Free energy of a spin-1/2 Heisenberg cluster on an antiprism over a 4-gon

Quantum spins a, b, c, d, e, f, g, h of size 1/2 have H = ΣJ S·S′ = a·b + a·h + b·c + c·d + d·e + e·f + f·g + g·h + 2 (a·c + a·g + b·d + b·h + c·e + d·f + e·g + f·h). With ħ and Boltzmann's constant 1, bound F = −T ln Z at T = 1.

Bounds are rounded outwards (lower ones down, upper ones up), and the gaps between them come from the printed numbers.

There are 2⁸ = 256 states. With X = S(S + 1) = 3/4, the means mₙ of Hⁿ over them are m₁ = 0, m₂ = ΣJ²XX′/3 = (8×(3/4)² + 8×4×(3/4)²)/3 = 15/2 and, with eight triangles, abc, abh, agh, bcd, cde, def, efg and fgh, m₃ = (2/3)ΣΠ(JX) − ΣJ³XX′/6 = (2/3)(8×27/32) − (81/2)/6 = −9/4. Exact integer traces give the next ones as 2445/16, −1875/16, 304809/64, −938301/128.

Adding angular momenta, b·(a + c) ≥ −1, 2 c·(a + e) ≥ −2, 2 g·(a + e) ≥ −2, h·(a + g) ≥ −1, 2 d·(b + f) ≥ −2, 2 h·(b + f) ≥ −2, d·(c + e) ≥ −1 and f·(e + g) ≥ −1, so H ≥ −12. Parallel spins give the ceiling 6.

Z/256 is the mean over the spectrum of φ(x) = exp(−x), whose derivatives alternate in sign. A Gauss, Radau or Lobatto rule replaces the spectrum by a few weighted nodes with the same first K moments. It fixes none, one or both of those two ends as nodes, and the others are the roots of an orthogonal polynomial. By Hermite's remainder it overestimates Z if it has a node at −12, and otherwise underestimates it.
K = 2: Radau gives (5/101) φ(−12) + (96/101) φ(5/8) ≈ 8057 + 1, so F ≥ −14.540.
   Radau gives (24/29) φ(−5/4) + (5/29) φ(6) ≈ 2.889 + 0.0004, so F ≤ −6.606.
K = 3: Lobatto gives (101/5850) φ(−12) + 0.8539 φ(−57/86) + (443/3438) φ(6) ≈ 2810 + 2 + 0.0003, so F ≥ −13.487.
   Gauss, from the roots of 10x² + 3x − 75, gives 0.47265 φ((−3 − √3009)/20) + 0.5273 φ((−3 + √3009)/20) ≈ 8.528 + 0.039, so F ≤ −7.693.
K = 4: Radau, from the roots of 3544x² − 3028x − 24023, gives 0.0048924 φ(−12) + 0.5670 φ(−2.211) + 0.4281 φ(3.066) ≈ 796.3 + 5.2 + 0.02, so F ≥ −12.232.
   Radau, from the roots of 808x² + 2288x − 3503, gives 0.28211 φ(−3.934) + 0.65285 φ(1.102) + 0.065042 φ(6) ≈ 14.42 + 0.22 + 0.0002, so F ≤ −8.228.
K = 5: Lobatto, from the roots of 683144x² + 1277140x − 3397357, gives 0.0016153 φ(−12) + 0.3539 φ(−3.353) + 0.5891 φ(1.483) + 0.05536 φ(6) ≈ 262.9 + 10.1 + 0.1 + 0.0001, so F ≥ −11.156.
   Gauss, from the roots of 20456x³ + 11620x² − 413305x − 41124, gives 0.16916 φ(−4.7406) + 0.6285 φ(−0.09927) + 0.2023 φ(4.272) ≈ 19.37 + 0.69 + 0.003, so F ≤ −8.544.
K = 6: Radau, from the roots of x³ − 1.0224x² − 18.846x + 8.7702, gives 0.0006996 φ(−12) + 0.2378 φ(−4.098) + 0.6107 φ(0.4591) + 0.1508 φ(4.662) ≈ 113.9 + 14.3 + 0.4 + 0.001, so F ≥ −10.402.
   Radau, from the roots of x³ + 5.0705x² − 7.4552x − 21.530, gives 0.07723 φ(−5.716) + 0.4653 φ(−1.645) + 0.4146 φ(2.290) + 0.04288 φ(6) ≈ 23.45 + 2.41 + 0.04 + 0.0001, so F ≤ −8.799.

Twenty traces took 0.02 s. Gaps are relative to −T ln 256 − F, which is 3.45 at the last row's midpoint, and some odd K are skipped.
K | F ≥ | F ≤ | gap
6 | −10.402 | −8.799 | 46%
7 | −9.601 | −8.889 | 21%
8 | −9.294 | −8.960 | 9.7%
9 | −9.073 | −8.978 | 2.8%
10 | −9.026 | −8.990 | 1.0%
12 | −8.9948 | −8.9928 | 0.058%
14 | −8.993073 | −8.993010 | 0.0018%
16 | −8.99301383 | −8.99301294 | 2.6×10⁻⁵%
For the lower bound at K = 6, the bond-by-bond floor −18 gives −13.732, and the floor −8.05 from a certified diagonalization gives −9.212.

The susceptibility has χT = tr M²e^(−H/T)/Z, with M = ΣSᶻ. The same rules bound that trace, on the spectrum weighted by M², and it is divided by the opposite bound on Z. The mean of M² over all states is ΣX/3 = 2, that of M²H is (2/9)ΣJXX′ = 3, and higher powers of H give 19, 255/4, 1733/4, 30363/16. With K = 12:
T | F ≥ | F ≤ | χT ≥ | χT ≤
4 | −23.130 | −23.129 | 1.369 | 1.370
2 | −12.964 | −12.963 | 0.941 | 0.942
1 | −8.995 | −8.992 | 0.440 | 0.442
1/2 | −8.53 | −8.09 | 0.03 | 0.17
1/4 | −10.16 | −8.00 | 3×10⁻⁷ | no useful bound